Classical Heisenberg spins on the square-octagon lattice, with J₁, J₂, J₃, J₄ and J₆

The infinite square-octagon lattice consists of the integer points (x, y) with exactly one coordinate divisible by 3, with metric R² = x² + y². Each site has a classical unit vector S in three dimensions, and H = Σ J Sᵢ·Sⱼ, counting each pair once, with couplings labelled by symmetry class.

class | R² | example | pairs per site
1 | 1 | (1,0) to (2,0) | 1/2
2 | 2 | (1,0) to (0,1) | 1
3 | 4 | (−1,0) to (1,0) | 1/2
4 | 5 | (2,0) to (0,1) | 2
6 | 9 | (−2,0) to (1,0) | 1

Bound the ground-state energy per site, E₀, for (J₁, J₂, J₃, J₄, J₆) = (6, −1, 1, 1, −1), (10, 5, 2, 3, −1), (3, 2, 1, 1, 1) and (20, 5, 5, 2, 1).

Decimal bounds are rounded outwards (lower ones down, upper ones up). Gaps come from the printed bounds.

The Luttinger–Tisza method relaxes |S| = 1 on every site to ⟨|S|²⟩ = 1 on average. The energy is then a quadratic form in Fourier modes, so E₀ ≥ min λ(k), where λ is the lowest eigenvalue of Λ = ½ Σ J e^(ik·r), summed over the separations r from one sublattice to another. Here k·r = ux + vy, and the sublattices are those of (0,1), (1,0), (0,2) and (2,0). The nonzero upper entries are
Λ₁₁ = Λ₃₃ = J₆ cos 3v
Λ₁₂ = (1/2)J₂ e^(i(u−v)) + (1/2)J₄(e^(i(u+2v)) + e^(i(−2u−v)))
Λ₁₃ = (1/2)J₁ e^(iv) + (1/2)J₃ e^(−2iv)
Λ₁₄ = Λ₂₃ = (1/2)J₂ e^(i(−u−v)) + (1/2)J₄(e^(i(2u−v)) + e^(i(−u+2v)))
Λ₂₂ = Λ₄₄ = J₆ cos 3u
Λ₂₄ = (1/2)J₁ e^(iu) + (1/2)J₃ e^(−2iu)
Λ₃₄ = (1/2)J₂ e^(i(−u+v)) + (1/2)J₄(e^(i(2u+v)) + e^(i(−u−2v)))

Symmetric points of the zone, with some exact eigenvalues, are:
k₁ = (0°, 0°): (J₁ − 2J₂ + J₃ − 4J₄ + 2J₆)/2, (2J₆ − J₁ − J₃)/2 (×2), (J₁ + 2J₂ + J₃ + 4J₄ + 2J₆)/2
k₂ = (60°, 0°): (J₁ − J₃ − 2J₆)/2, (2J₆ − J₁ − J₃)/2, and two more
k₃ = (60°, 60°): (2J₂ + J₃ − J₁ − 4J₄ − 2J₆)/2, (J₁ − J₃ − 2J₆)/2 (×2), (J₃ + 4J₄ − J₁ − 2J₂ − 2J₆)/2

For (6, −1, 1, 1, −1), in terms of each class's mean C = ⟨Sᵢ·Sⱼ⟩, the energy per site is E = 3C₁ − C₂ + (1/2)C₃ + 2C₄ − C₆ ≥ −15/2. A squared sum of the spins a, b, c, … of a cluster is never negative, and averaging it over the cluster's symmetry images constrains these means. Brackets give the classes of its pairs. Elaborate squares can do better than simple ones, but are listed only where they match the best bound from λ.
On the square a (0,−1), b (−1,0), c (1,0), d (0,1) [ab, ac, bd, cd in class 2; ad, bc in 3], ⟨|b + c − a − d|²⟩ = 4 − 8C₂ + 4C₃, so L₁ = 1 − 2C₂ + C₃ ≥ 0.
On the 5-site cluster a (0,−1), b (−1,0), c (1,0), d (2,0), e (0,1) [cd in 1; ab, ac, be, ce in 2; ae, bc in 3; ad, de in 4; bd in 6], ⟨|a − b + 2c + 3d + e|²⟩ = 16 + 12C₁ + 4C₂ − 2C₃ + 12C₄ − 6C₆, so L₂ = 8 + 6C₁ + 2C₂ − C₃ + 6C₄ − 3C₆ ≥ 0. So E + 9/2 = (5/6)L₁ + (1/3)L₂ + (1 + C₁) ≥ 0.
In floating point, λ = −9/2, −9/2, −9/2 at the symmetric points. The least found is −9/2, at every k sampled.
Collinear spins at azimuth k·r + φ on the site at r (one φ for each sublattice), with k = (0°, 0°), φ = (0°, 0°, 180°, 180°), all at polar angle 90° (as whenever none is given), have C = (−1, 0, −1, 0, 1) and E = −9/2. So E₀ = −9/2. Relative to the size of the upper bound, the gaps were 67% (bonds) and 0 (squares). The lower bound used only ⟨|S|²⟩ = 1, so it holds for every mode. The uniform mode has eigenvalue 7/2, so at magnetization M, E ≥ −9/2 + 8M², and a field h ≥ 16, which adds −hM, saturates the spins.

For (10, 5, 2, 3, −1), E = 5C₁ + 5C₂ + C₃ + 6C₄ − C₆ ≥ −18.
On (1,0), (2,0), (0,1) [ab in 1; ac in 2; bc in 4], L₃ = ⟨|a + b + c|²⟩ = 3 + 2C₁ + 2C₂ + 2C₄ ≥ 0.
On (−1,0), (1,0), (2,0) [bc in 1; ab in 3; ac in 6], ⟨|b + 2c − a|²⟩ = 6 + 4C₁ − 2C₃ − 4C₆, so L₄ = 3 + 2C₁ − C₃ − 2C₆ ≥ 0.
On a (0,−1), b (1,0), c (2,0), d (0,1) [bc in 1; ab, bd in 2; ad in 3; ac, cd in 4], ⟨|a + b + c + d|²⟩ = 4 + 2C₁ + 4C₂ + 2C₃ + 4C₄, so L₅ = 2 + C₁ + 2C₂ + C₃ + 2C₄ ≥ 0. So E + 63/8 = (1/4)L₂ + (7/8)L₃ + (1/8)L₄ + (11/8)L₅ + (1/8)(1 + C₁) ≥ 0.
Here λ = −7, −7, −4 at the symmetric points. The least found is −7.0417, at k = (6.2°, 6.2°). A grid of N steps along each reciprocal period misses at most B(2π/N)²/8, where B sums bounds on Λ's second derivatives in those phases. With B = 76/9, the grids N = 8, 64, 8192 (refined only where needed, in interval arithmetic) have the least λ = −7, −7.0408, −7.04167, and so prove E₀ ≥ −7.66, −7.0510, −7.0417, in 0.1 s.
Coplanar spins with k = (6.2°, 6.2°), φ = (0°, 180°, 134.2°, −45.8°) have C = (−0.77051, −0.23652, −0.52696, −0.08863, 0.94777) and E ≤ −7.0416. So −7.0417 ≤ E₀ ≤ −7.0416. The gaps were 156% (bonds), 12% (squares) and 0.0014% (Luttinger–Tisza, all from the grid and rounding).

For (3, 2, 1, 1, 1), E = (3/2)C₁ + 2C₂ + (1/2)C₃ + 2C₄ + C₆ ≥ −7.
On a (−1,0), b (1,0), c (2,0), d (0,1) [bc in 1; ad, bd in 2; ab in 3; cd in 4; ac in 6], L₆ = ⟨|a + b + 2c + d|²⟩ = 7 + 4C₁ + 4C₂ + 2C₃ + 4C₄ + 4C₆ ≥ 0.
On (−2,0), (1,0), (0,1) [bc in 2; ac in 4; ab in 6], L₇ = ⟨|a + b + c|²⟩ = 3 + 2C₂ + 2C₄ + 2C₆ ≥ 0. So E + 3 = (1/3)L₃ + (1/6)L₅ + (1/6)L₆ + (1/6)L₇ ≥ 0.
Here λ = −1, −2.7016, −2 at the symmetric points. The least found is −2.7016, at k₂. With B = 13/3, the grids N = 8, 64, 8192 each have the least λ = −2.70156, and so prove E₀ ≥ −3.04, −2.7068, −2.7016.
Coplanar spins with k = (60°, −30.6°), φ = (0°, −168°, 144°, −48°) have C = (−0.69857, 0.21814, 0.04759, −0.60022, −0.51571) and E ≤ −2.3039. Coplanar spins, optimized in the 16-site cell with periods (6,0), (0,6) (directions not listed), have C = (−0.7807, −0.6249, 1, 0, −0.7807) and E ≤ −2.7015. So −2.7016 ≤ E₀ ≤ −2.7015. The gaps were 159% (bonds), 11% (squares) and 0.0037% (Luttinger–Tisza, all from the grid and rounding).

For (20, 5, 5, 2, 1), E = 10C₁ + 5C₂ + (5/2)C₃ + 4C₄ + C₆ ≥ −45/2.
On the sites of L₄, ⟨|a + 3b + 2c|²⟩ = 14 + 12C₁ + 6C₃ + 4C₆, so L₈ = 7 + 6C₁ + 3C₃ + 2C₆ ≥ 0.
On the sites of L₅, ⟨|a + 2b + 2c + d|²⟩ = 10 + 8C₁ + 8C₂ + 2C₃ + 8C₄, so L₉ = 5 + 4C₁ + 4C₂ + C₃ + 4C₄ ≥ 0.
On the sites of L₂, ⟨|a + b + 3c + 2d + e|²⟩ = 16 + 12C₁ + 16C₂ + 8C₃ + 8C₄ + 4C₆, so L₁₀ = 4 + 3C₁ + 4C₂ + 2C₃ + 2C₄ + C₆ ≥ 0. So E + 23/2 = (1/4)L₈ + (3/4)L₉ + (1/2)L₁₀ + 4(1 + C₁) ≥ 0.
Here λ = −23/2, −23/2, −19/2 at the symmetric points. The least found is −23/2, at k₁ and k₂.
Collinear spins with k = (0°, 0°), φ = (0°, 180°, 180°, 0°) have C = (−1, 0, −1, 0, 1) and E = −23/2. So E₀ = −23/2. The gaps were 96% (bonds) and 0 (squares).